Delsarte–Yudin bounds for 42 pure states on ℂP³ with the Gaussian core exp(−3r²)

N = 42 pure states of a system with 4 levels act as classical particles. Unit vectors x and y have the distance r = √(1 − |⟨x,y⟩|²). The energy E sums exp(−3r²) over all 861 pairs, and E₀ is its minimum.

Bounds are rounded outwards (lower ones down, upper ones up). Gaps come from the printed bounds.

With t = |⟨x,y⟩|², a pair has f(t) = exp(3t − 3). The zonal polynomials of ℂP³ are P₁ = (4t − 1)/3, P₂ = (15t² − 10t + 1)/6, P₃ = (56t³ − 63t² + 18t − 1)/10, P₄ = (210t⁴ − 336t³ + 168t² − 28t + 1)/15, … By the addition theorem, each structure factor S_k = 1 + (1/21) Σ_pairs P_k(t) is a sum of squares. For h = Σ c_k P_k,
E = 882 c₀ − 21 h(1) + Σ_pairs (f − h) + 21 Σ_(k≥1) c_k S_k,
so E₀ ≥ 882 c₀ − 21 h(1) if h ≤ f and c₁, c₂, … ≥ 0.

Where should h touch f? The uniform moments are ⟨t^j⟩ = 1/4, 1/10, 1/20, 1/35, … If S₁ to S_m vanished, a particle's 41 partners would have Σ t^j = 42⟨t^j⟩ − 1 = 19/2, 16/5, 11/10, 1/5, … up to j = m. Rule m, the Gauss or Radau quadrature for these sums, puts w partners at each root t of a polynomial. As f's derivatives are nonnegative, its Hermite interpolant there is an h ≤ f. Each has c_k ≥ 0, and proves E₀ ≥ 21 Σ w f. The last column is the rule's own 1 + Σ w P_(m+1)(t), which no real configuration can make negative. All entries are calculated from the unrounded t and w.
m | polynomial | t (w) | f(t) | lower bound | S_(m+1)
1 | 82t − 19 | 0.232 (41) | 0.09977 | 85.90 | −2.5
2 | t(95t − 32) | 0 (12.8), 0.337 (28.2) | 0.04979, 0.1368 | 94.382 | −0.12
3 | 195t² − 70t + 1 | 0.015 (14), 0.344 (27) | 0.05206, 0.1398 | 94.561 | 2.5
At m = 4, the rule has a root outside (0, 1). Rule 3 has S₅ = 0.32, S₆ = 0.90, S₇ = 1.2, S₈ = 1.0, S₉ = 0.84, and nothing negative up to k = 16, so by duality those degrees add nothing.

For an explicit h of degree 3, round the nodes to 0.01, 0.01, 0.34, 0.34 (doubled where h is tangent). Calculated unrounded and shown to 6 decimals, f's divided differences are
order 0: 0.051303, 0.051303, 0.138069, 0.138069
order 1: 0.15391, 0.262927, 0.414208
order 2: 0.330355, 0.458426
order 3: 0.388095
h = 0.051303 + 0.15391(t − 0.01) + 0.330355(t − 0.01)² + 0.388095(t − 0.01)²(t − 0.34)
= 0.049784 + 0.149981t + 0.190641t² + 0.388095t³
= 0.125748 + 0.332551 P₁ + 0.250899 P₂ + 0.069303 P₃.
Here f − h = (t − 0.01)²(t − 0.34)² f⁽⁴⁾(ξ)/24 ≥ 0, h(1) = 0.7785 and E₀ ≥ 94.56.

The best of 1000 numerical descents has, numerically, 5 kinds of site (18 + 12 + 6 + 4 + 2), with t from 0 to 0.590. Its verified energy gives 94.561 ≤ E₀ ≤ 94.734. Random positions average 110.36, so the correlation energy (the amount that the upper bound saves) is 15.63. Relative to the correlation energy, the gap is 57% at degree 1, 2.3% at 2 and 1.1% at 3.

Of the remaining gap of 0.173, Σ (f − h) supplies 34.3% (all shares are uncertified, and from unrounded values). Here the trial's pairs are assigned to the relaxed optimum's nearest shell in t:
r | partners, relaxed | partners, trial | share of gap
0.810 | 27.0 | 27.43 | 31.0%
0.993 | 14.0 | 13.57 | 3.3%
The S_k supply 65.7%. Forbidding P_k at degree 3 adds the last column to the relative gap. A 0 means zero within the solvers' tolerance.
k | c_k | relaxed S_k | trial S_k | share of gap | loss
1 | 0.333 | 0 | 0.00017 | 0.7% | 286%
2 | 0.252 | 0 | 0.0065 | 20.0% | 55%
3 | 0.0702 | 0 | 0.052 | 45.0% | 1.1%

No slack term can exceed the gap, so a ground state has every r ≥ 0.19 (by interval bounds on the last f − h; the trial's least is 0.641) and S₁ ≤ 0.173/(21c₁) ≤ 0.025.